The transverse-field Ising model on a centred wheel with 6 spokes, at Γ = 1

With Pauli matrices on 7 sites, H = C − Γ Σ Xᵢ and C = Σ J ZᵢZⱼ over 12 bonds:
J = −1 on 1–2, 1–6, 1–7, 2–3, 2–7, 3–4, 3–7, 4–5, 4–7, 5–6, 5–7, 6–7
Bound the lowest energy E₀.

Bounds are rounded outwards (lower ones down, upper ones up), and the values g(b) are rounded down before they are summed. Errors come from the printed bounds.

C is least, −12, in 2 configurations, such as all up. So −12 − 7×1 = −19 ≤ E₀ ≤ −12. Give each site half of its bonds' energy, of size at most ½Σ|J|. Xᵢ anticommutes with that, so E₀ ≥ −6×√(1² + 1.5²) − √(1² + 3²) ≥ −13.979.

No off-diagonal element is positive, so E₀ ≥ min Hψ/ψ over configurations, for any ψ > 0 (Barta). Take ψ = r^(C/2) with r = 0.683. If flipping site i raises C by 2bᵢ, then Hψ/ψ = Σ g(bᵢ) with g(b) = −b/2 − 0.683ᵇ, which is at least −3.102 at b = 6, −2.218 at 4, −1.819 at 3, −1.467 at 2, −1.183 at 1, −1 at 0, −0.965 at −1, −1.144 at −2, −1.639 at −3, −2.596 at −4, −6.851 at −6. The worst configuration at each value of C:
C | configurations | down spins of the worst | Hψ/ψ
−12 | 2 | {} | g(6) + 6g(3) ≥ −14.016
−6 | 12 | {1} | g(4) + 3g(3) + 2g(1) + g(−3) ≥ −11.68
−4 | 12 | {1,2} | 2g(3) + g(2) + 2g(1) + 2g(−1) ≥ −9.401
−2 | 12 | {1,2,3} | g(3) + 3g(1) + g(0) + 2g(−1) ≥ −8.298
0 | 32 | {1…6} | 6g(1) + g(−6) ≥ −13.949
2 | 36 | {1…5} | 3g(1) + 3g(−1) + g(−4) ≥ −9.04
4 | 18 | {1,2,3,5} | g(1) + 4g(−1) + g(−2) + g(−3) ≥ −7.826
6 | 4 | {1,3,5} | g(0) + 3g(−1) + 3g(−3) ≥ −8.812
So Barta's bound is E₀ ≥ −14.016.

The eigenvector certifies −13.09345 ≤ E₀ ≤ −13.09344. It has mean X ≈ 0.32, and weight ≈ 0.83 on the 2 minima of C. Optimized Barta and Rayleigh bounds, with sizes counted after symmetry, and errors from that upper end relative to the 1.09344 that it gains below −12:
  log ψ ∝ C (1 parameter): −14.007 (84%) and −12.944 (14%)
  a weight per bond (2 parameters): −13.514 (38%) and −13.004 (8.2%)
  + ZᵢZⱼ at distance 2 (4 parameters): −13.195 (9.3%) and −13.045 (4.4%)
  + any function of each bᵢ (9 parameters): −13.09391 (0.043%) and −13.09343 (<0.01%)
Minimizing ⟨H⟩ subject only to ⟨O†O⟩ ≥ 0 needs no enumeration. It gives −13.277 (17%; 14 moments) with O spanned by 1 and single Paulis, −13.277 (17%; 24 moments) with bond ZZ too and −13.1031 (0.88%; 104 moments, 0.2 s) with all bond strings.

The two simple lower bounds at other fields, each retuned:
Γ | anticommutation ≥ | r | Barta ≥ | E₀ ≤
0.25 | −12.14 | 0.53 | −12.23 | −12.06
3 | −24.37 | 0.8393 | −23.70 | −22.41
10 | −71.12 | 0.9494 | −70.67 | −70.32